The Hartree–Fock weight in sulfur dioxide, from energy moments

Sulfur dioxide, SO₂, lies in the yz plane, with z pointing from S along the bisector of its two equal bonds. It has S–O = 1.46 Å and ∠OSO = 118°. Ĥ is the Coulomb Hamiltonian of 8 electrons (24 more are frozen) in 9 orbitals: 2b₁² 5b₂² 1a₂² 8a₁² of Hartree–Fock (RHF) in cc-pVDZ, and the span of their 5 most occupied MP2 natural virtuals. Its rounded integrals define a finite-basis problem, not the continuum one. Energies are in mEh, with totals counted from E(RHF) = −547.177 Eh. The Fock levels are 2b₁ −650 (54% on O), 5b₂ −525 (100% on O), 1a₂ −499 (100% on O), 8a₁ −485 (69% on O), 3b₁ 130 (51% on S), 9a₁ 447 (55% on S), 6b₂ 514, 10a₁ 1044 and 2a₂ 1062. Percentages are uncertified weights of orbitals on sets of like atoms and, below, of vectors in excitations i → a of the RHF determinant (only the largest are listed).

ψ is the lowest of 1368 ¹A₁ states (in C₂v), with energy E₀. Bound w = |⟨Φ|ψ⟩|², for the RHF determinant Φ, from its Lanczos coefficients a_k (diagonal) and b_k, which encode its energy moments, and a sharp floor under the second level. Bounds are rounded outwards. Widths are taken from the printed bounds; other table entries, intermediate steps and diagnostics use unrounded values.

As exceptions, (V/D)², the share of the variance and the share of the slack come from the printed numbers.

The second ¹A₁ level (54% 2b₁ → 3b₁), rounded down, is β = 303. A verified Cholesky factorization of Ĥ − β plus a rank-one term proves that only ψ lies below it (this step needs the whole matrix, and is not timed below). So w is Φ's whole weight below 303. These are the heaviest excitations in ψ, each with the norm V and mean energy D of its part of ĤΦ, and the first-order weight (V/D)² (all uncertified):
excitation | coupling V | energy D | (V/D)² | weight in ψ
1a₂² → 3b₁² | 140 | 721 | 0.038 | 0.025
5b₂ 1a₂ → 3b₁ 9a₁ | 164 | 1174 | 0.020 | 0.010
1a₂ 8a₁ → 3b₁ 6b₂ | 164 | 1231 | 0.018 | 0.0098
2b₁ 1a₂ → 3b₁ 2a₂ | 139 | 1957 | 0.0050 | 0.0065
2b₁² → 3b₁² | 103 | 935 | 0.012 | 0.0059

Their V² make up 47% of the variance, b₁² = 466.64². With a₁ = 0, Cantelli's inequality gives w ≥ 303²/(303² + 466.64²) ≈ 0.296. Next, a₂ = 1949.89, so the Ritz values are 974.945 ∓ √(974.945² + 466.64²) = −105.92 and 2055.81. As E₀ is below the first, averaging (Ĥ − 2055.81)² in Φ gives w ≤ (466.64² + 2055.81²)/2161.73² ≈ 0.952 (Gauss). For the other side, the pivots of the Lanczos matrix minus β start from d₁ = −303, with d₂ = 1949.89 − 303 + 466.64²/303 = 2365.5. Closing the chain with a* = β + b₂²/d₂ = 303 + 837.28²/2365.5 = 599.4 makes β an eigenvalue, with the levels −177.7, 303 and 2423.9 (Gauss–Radau) and the lowest eigenvector (1, −0.3808, 0.4103). No spectrum with these moments has less weight below β (Chebyshev–Markov–Stieltjes), so w ≥ 1/(1 + 0.3808² + 0.4103²) ≈ 0.761.

Repeating this for 10 steps (19 ms to find a_k and b_k), the lowest levels also enclose E₀ (Lehmann, Ritz). The last column uses the uncertified w = 0.91173:
k | a_k | b_k | d_k | a* | E₀ ≥ | E₀ ≤ | w ≥ | w ≤ | width/(1 − w)
1 | 0 | 467 | −303 | −416 | −718.7 | 0 | 0.296 | 1 | 8.0
2 | 1950 | 837 | 2366 | 599 | −177.7 | −105.9 | 0.761 | 0.952 | 2.2
3 | 2765 | 1409 | 2166 | 1220 | −136.3 | −119.2 | 0.873 | 0.934 | 0.69
4 | 3067 | 1664 | 1847 | 1801 | −129.4 | −123.4 | 0.898 | 0.925 | 0.31
5 | 3729 | 1827 | 1927 | 2035 | −127.5 | −125.1 | 0.906 | 0.920 | 0.16
6 | 4016 | 2101 | 1981 | 2530 | −126.91 | −125.93 | 0.9098 | 0.9160 | 0.070
7 | 4451 | 2119 | 1921 | 2641 | −126.71 | −126.29 | 0.9110 | 0.9141 | 0.035
8 | 4262 | 2067 | 1621 | 2939 | −126.65 | −126.47 | 0.9114 | 0.9129 | 0.017
9 | 4335 | 1882 | 1397 | 2840 | −126.623 | −126.563 | 0.91161 | 0.91215 | 0.0061
10 | 4378 | 1761 | 1539 | 2317 | −126.615 | −126.595 | 0.91167 | 0.91188 | 0.0024

At k = 3, 63% of the slack is in the lower bound, whose spectrum puts 0.079 at 303. The true second level has 0.015, and the heaviest excited levels have 0.015 at 304 (54% 2b₁ → 3b₁), 0.0093 at 793 (66% 2b₁² → 3b₁²) and 0.0045 at 954 (32% 1a₂ 8a₁ → 3b₁ 6b₂), uncertified. Lowering β to 88 or −41 would leave w ≥ 0.749 or 0.353. Knowing E₀ = −126.61 would give Eckart's w ≥ 303/429.61 ≈ 0.705, and Gordon's w ≤ 1/(1 + (126.61/466.64)²) ≈ 0.932, and then [0.888, 0.920] at k = 2, [0.9062, 0.9152] at k = 3 and [0.9100, 0.9133] at k = 4.

Varying S–O, with new orbitals each time:
S–O | b₁ | a₂ | b₂ | β | w ≥ (Cantelli) | w at k = 2 | w later | heaviest excitation
1.46 Å | 467 | 1950 | 837 | 303 | 0.296 | [0.761, 0.952] | [0.9110, 0.9141] at k = 7 | 2.5% 1a₂² → 3b₁²
1.70 Å | 470 | 1697 | 909 | 84 | 0.030 | [0.385, 0.938] | [0.8158, 0.8196] at k = 10 | 6.0% 1a₂² → 3b₁²
2.00 Å | 400 | 1525 | 914 | −14 | none | [0.093, 0.943] | [0.5981, 0.6026] at k = 13 | 8.6% 2b₁ → 3b₁
2.30 Å | 292 | 1600 | 739 | 99 | 0.102 | [0.545, 0.970] | [0.9029, 0.9055] at k = 10 | 0.96% 1a₂ 5b₂ → 9a₁ 3b₁

So w is lower at 2.00 Å than at any other value shown.